Testing twelve moments of three boson modes

The a are boson annihilation operators. Does any state have these means?
  (a) ⟨a₁†a₁⟩ = 0.14, ⟨a₂a₃³⟩ = 0, ⟨a₂†a₂⟩ = 0.58, ⟨a₃†a₃⟩ = 0.48, ⟨a₁a₂a₃⟩ = 0, ⟨a₁†a₁²⟩ = 0.12, ⟨a₃†²a₁⟩ = 0, ⟨a₁†²a₁²⟩ = 0.08, ⟨a₃†²a₃²⟩ = 0.2, ⟨a₁†a₁a₃²⟩ = −0.2, ⟨a₁†a₁a₂a₃⟩ = 0, ⟨a₂†a₃†a₂a₃⟩ = 0.32
  (b) ⟨a₁†a₁⟩ = 0.18, ⟨a₂a₃³⟩ = 0, ⟨a₂†a₂⟩ = 1.4, ⟨a₃†a₃⟩ = 0.34, ⟨a₁a₂a₃⟩ = 0, ⟨a₁†a₁²⟩ = −0.04, ⟨a₃†²a₁⟩ = −0.08, ⟨a₁†²a₁²⟩ = 0.08, ⟨a₃†²a₃²⟩ = 0.32, ⟨a₁†a₁a₃²⟩ = 0, ⟨a₁†a₁a₂a₃⟩ = 0, ⟨a₂†a₃†a₂a₃⟩ = 0.02
  (c) ⟨a₁†a₁⟩ = 0.52, ⟨a₂a₃³⟩ = 0, ⟨a₂†a₂⟩ = 0.46, ⟨a₃†a₃⟩ = 0.8, ⟨a₁a₂a₃⟩ = −0.5, ⟨a₁†a₁²⟩ = 0.28, ⟨a₃†²a₁⟩ = 0.36, ⟨a₁†²a₁²⟩ = 0.36, ⟨a₃†²a₃²⟩ = 0.54, ⟨a₁†a₁a₃²⟩ = 0.6, ⟨a₁†a₁a₂a₃⟩ = −0.4, ⟨a₂†a₃†a₂a₃⟩ = 0.16
  (d) ⟨a₁†a₁⟩ = 0.4, ⟨a₂a₃³⟩ = 0, ⟨a₂†a₂⟩ = 0.2, ⟨a₃†a₃⟩ = 0.7, ⟨a₁a₂a₃⟩ = 0, ⟨a₁†a₁²⟩ = 0, ⟨a₃†²a₁⟩ = −0.4, ⟨a₁†²a₁²⟩ = 0, ⟨a₃†²a₃²⟩ = 0.4, ⟨a₁†a₁a₃²⟩ = −0.2, ⟨a₁†a₁a₂a₃⟩ = −0.1, ⟨a₂†a₃†a₂a₃⟩ = 0.1

(a) For A = x₁·a₁ + x₂·a₁†a₁ + x₃·a₂†a₃† + x₄·a₃² with real x, every state has ⟨A†A⟩ = xᵀMx ≥ 0. Here Mᵢⱼ is the real part of ⟨Oᵢ†Oⱼ⟩, for the operators O in A. The given means are real, so the adjoint of each operator has the same mean:
  M₁₁ = ⟨a₁†a₁⟩; M₁₂ = ⟨a₁†a₁²⟩; M₁₃ = ⟨a₁a₂a₃⟩; M₁₄ = ⟨a₃†²a₁⟩
  M₂₂ = ⟨a₁†a₁⟩ + ⟨a₁†²a₁²⟩; M₂₃ = ⟨a₁†a₁a₂a₃⟩; M₂₄ = ⟨a₁†a₁a₃²⟩
  M₃₃ = 1 + ⟨a₂†a₂⟩ + ⟨a₃†a₃⟩ + ⟨a₂†a₃†a₂a₃⟩; M₃₄ = ⟨a₂a₃³⟩
  M₄₄ = ⟨a₃†²a₃²⟩
With the given numbers, M = [[0.14, 0.12, 0, 0], [0.12, 0.22, 0, −0.2], [0, 0, 2.38, 0], [0, −0.2, 0, 0.2]]. No principal 2 × 2 minor is negative. Completing squares,
  50xᵀMx = 119x₃² + 10(−x₂ + x₄)² + (6x₁ + x₂)² − 29x₁².

The squared forms are independent, so a negative coefficient makes xᵀMx negative for some x, and no state has these means. For example, A = a₁ − a₁†a₁ − a₃² demands 2⟨a₁†a₁⟩ − 2⟨a₃†²a₁⟩ − 2⟨a₁†a₁²⟩ + 2⟨a₁†a₁a₃²⟩ + ⟨a₁†²a₁²⟩ + ⟨a₃†²a₃²⟩ ≥ 0, but 2·0.14 − 2·0.12 + 2·(−0.2) + 0.08 + 0.2 = −0.08.

(b) With the given numbers, M = [[0.18, −0.04, 0, −0.08], [−0.04, 0.26, 0, 0], [0, 0, 2.76, 0], [−0.08, 0, 0, 0.32]]. Completing squares,
  50xᵀMx = 138x₃² + (−x₁ + 4x₄)² + (1/2)(4x₁ − x₂)² + (25/2)x₂².

No square has a negative coefficient, which proves nothing by itself. But the means are those of (1 + a₁† + a₂† + 2a₁†a₂† − a₁†² − a₂†a₃† + 4a₂†² − 2a₃†²)|0⟩, of squared norm 50.

(c) With the given numbers, M = [[0.52, 0.28, −0.5, 0.36], [0.28, 0.88, −0.4, 0.6], [−0.5, −0.4, 2.42, 0], [0.36, 0.6, 0, 0.54]]. Completing squares,
  50xᵀMx = (1/3)(6x₁ + 10x₂ + 9x₄)² + (1/14)(14x₁ − 6x₂ − 25x₃)² + (5/714)(34x₂ − 129x₃)² − (683/17)x₃².

No state has these means: A = 2a₁ + 2a₁†a₁ + a₂†a₃† − 4a₃² demands 1 + 8⟨a₁†a₁⟩ + ⟨a₂†a₂⟩ + ⟨a₃†a₃⟩ + 4⟨a₁a₂a₃⟩ − 16⟨a₃†²a₁⟩ + 8⟨a₁†a₁²⟩ + 4⟨a₁†a₁a₂a₃⟩ − 16⟨a₁†a₁a₃²⟩ + 4⟨a₁†²a₁²⟩ − 8⟨a₂a₃³⟩ + ⟨a₂†a₃†a₂a₃⟩ + 16⟨a₃†²a₃²⟩ ≥ 0, but 1 + 8·0.52 + 0.46 + 0.8 + 4·(−0.5) − 16·0.36 + 8·0.28 + 4·(−0.4) − 16·0.6 + 4·0.36 + 0.16 + 16·0.54 = −0.06.

(d) With the given numbers, M = [[0.4, 0, 0, −0.4], [0, 0.4, −0.1, −0.2], [0, −0.1, 2, 0], [−0.4, −0.2, 0, 0.4]]. Completing squares,
  10xᵀMx = 4(x₁ − x₄)² + (1/20)(−x₂ + 20x₃)² + (1/1580)(79x₂ − 40x₄)² − (80/79)x₄².

No state has these means: A = 2a₁ + a₁†a₁ + 2a₃² demands 5⟨a₁†a₁⟩ + 8⟨a₃†²a₁⟩ + 4⟨a₁†a₁²⟩ + 4⟨a₁†a₁a₃²⟩ + ⟨a₁†²a₁²⟩ + 4⟨a₃†²a₃²⟩ ≥ 0, but 5·0.4 + 8·(−0.4) + 4·(−0.2) + 4·0.4 = −0.4.